Quantum Max Cut on a bipartite graph with 10 vertices and 14 edges, with weights

On 10 qubits, hᵢⱼ = (1 − SWAPᵢⱼ)/2 projects on a singlet. Bound the top eigenvalue λ of Σ w hᵢⱼ over the 14 edges:
w = 3 on 4–5, 6–7
w = 2 on 1–2, 2–3, 2–10, 4–7, 6–8, 8–9
w = 1 on 1–4, 2–7, 3–4, 5–6, 6–10, 9–10

Bounds are rounded outwards (lower ones down, upper ones up). Percentages come from the printed bounds, and the share of λ that the matching achieves is rounded down.

Any state's score bounds λ from below. A maximum cut, {1,3,5,7,8,10} | {2,4,6,9}, takes every edge, and scores 24/2 as a product state. Singlets on the matching 1–2, 4–5, 6–7, 8–9 leave 1/4 on the other edges, and score 10 + 14/4 = 13.5.

From above, a star of d edges has Σh ≤ (d+1)/2, so the positive parts of 2⟨h⟩ − 1 form a fractional matching. Its dual, yᵢ + yⱼ ≥ w with y = 2 on {2,5,7} and 1 on {4,6,8,9} (0 elsewhere), gives λ ≤ (24 + 10)/2 = 17.

Squares of Hermitian operators are nonnegative, and expand by h² = h and {hᵢⱼ, hᵢₖ} = (hᵢⱼ + hᵢₖ − hⱼₖ)/2.
  (2 − (h₁,₂ + h₂,₃ + h₂,₁₀))² = 4 − 2(h₁,₂ + h₂,₃ + h₂,₁₀) − 0.5(h₁,₃ + h₁,₁₀ + h₃,₁₀), weight 33
  (9 − 4(h₁,₂ + h₂,₃ + h₂,₁₀) − 2h₂,₇)² = 81 − 36(h₁,₂ + h₂,₃ + h₂,₁₀) − 20h₂,₇ − 8(h₁,₃ + h₁,₁₀ + h₃,₁₀) − 4(h₁,₇ + h₃,₇ + h₇,₁₀), weight 16
  (7 − (h₁,₄ + h₃,₄) − 5h₄,₅ − 3h₄,₇)² = 49 − 8.5(h₁,₄ + h₃,₄) − 32.5h₄,₅ − 22.5h₄,₇ − 0.5h₁,₃ − 2.5(h₁,₅ + h₃,₅) − 1.5(h₁,₇ + h₃,₇) − 7.5h₅,₇, weight 8
  (10 − 2(h₁,₄ + h₃,₄) − 7h₄,₅ − 4h₄,₇)² = 100 − 23(h₁,₄ + h₃,₄) − 63h₄,₅ − 42h₄,₇ − 2h₁,₃ − 7(h₁,₅ + h₃,₅) − 4(h₁,₇ + h₃,₇) − 14h₅,₇, weight 11
  (10 − 2(h₅,₆ + h₆,₁₀) − 7h₆,₇ − 4h₆,₈)² = 100 − 23(h₅,₆ + h₆,₁₀) − 63h₆,₇ − 42h₆,₈ − 7(h₅,₇ + h₇,₁₀) − 4(h₅,₈ + h₈,₁₀) − 2h₅,₁₀ − 14h₇,₈, weight 14
  (5 − 2h₆,₈ − 4h₈,₉)² = 25 − 12h₆,₈ − 20h₈,₉ − 4h₆,₉, weight 5
  (5 − 4h₈,₉ − 2h₉,₁₀)² = 25 − 20h₈,₉ − 12h₉,₁₀ − 4h₈,₁₀, weight 27
The weighted sum is ≥ 0, with constant 33×4 + 16×81 + 8×49 + 11×100 + 14×100 + 5×25 + 27×25 = 5120. Dropping non-edges, each coefficient of −h should reach 321w:
  1–2, 2–3: 33×2 + 16×36 = 642
  1–4, 3–4: 8×8.5 + 11×23 = 321
  2–7: 16×20 = 320, short by 1
  2–10: 33×2 + 16×36 = 642
  4–5: 8×32.5 + 11×63 = 953, short by 10
  4–7: 8×22.5 + 11×42 = 642
  5–6: 14×23 = 322
  6–7: 14×63 = 882, short by 81
  6–8: 14×42 + 5×12 = 648
  6–10: 14×23 = 322
  8–9: 5×20 + 27×20 = 640, short by 2
  9–10: 27×12 = 324
Since h ≤ 1, λ ≤ (5120 + 94)/321 < 16.2430.

Diagonalization certifies 15.61023 ≤ λ ≤ 15.61024. Measured from the lower end, the stars are 8.9% off and these squares 4.1%. At level k of a hierarchy, a semidefinite program finds the best sum of squares of degree-k polynomials in Paulis or swaps:
  Pauli level 1 (37 moments): λ ≤ 24.0001, 54% off
  swap level 1 (471 moments, 0.2 s): λ ≤ 15.6950, 0.54% off
  Pauli level 2 (471 moments, 0.3 s): λ ≤ 15.6476, 0.24% off
  swap level 1 plus products of two edges (1346 moments, 3 s): λ ≤ 15.61035, <0.001% off

Uncertified ⟨h⟩ at swap level 1 (in brackets, the top eigenstate), for one edge of each symmetry class: 0.66 (0.66) on 1–2, 0.46 (0.45) on 1–4, 0.45 (0.44) on 2–7, 0.64 (0.63) on 2–10, 0.85 (0.86) on 4–5, 0.55 (0.52) on 4–7, 0.49 (0.49) on 5–6, 0.81 (0.81) on 6–7, 0.54 (0.51) on 6–8, 0.49 (0.49) on 6–10, 0.86 (0.88) on 8–9, 0.56 (0.53) on 9–10.

Total spin 5 scores 0. For each lower total spin S, the top eigenvalue, and its bound from swap level 1 with ⟨hS²⟩ = S(S+1)⟨h⟩ imposed:
  S = 4, irrep [9,1], dimension 10 − 1 = 9: 5.705; bound 5.706
  S = 3, irrep [8,2], dimension 45 − 10 = 35: 10.179; bound 10.409
  S = 2, irrep [7,3], dimension 120 − 45 = 75: 13.729; bound 13.964
  S = 1, irrep [6,4], dimension 210 − 120 = 90: 15.610; bound 15.687
  S = 0, irrep [5,5], dimension 252 − 210 = 42: 14.472; bound 14.609
Only S = 1 has a bound reaching λ.

By the printed squares alone, the matching achieves 13.5/16.2430 ≥ 83.1% of λ.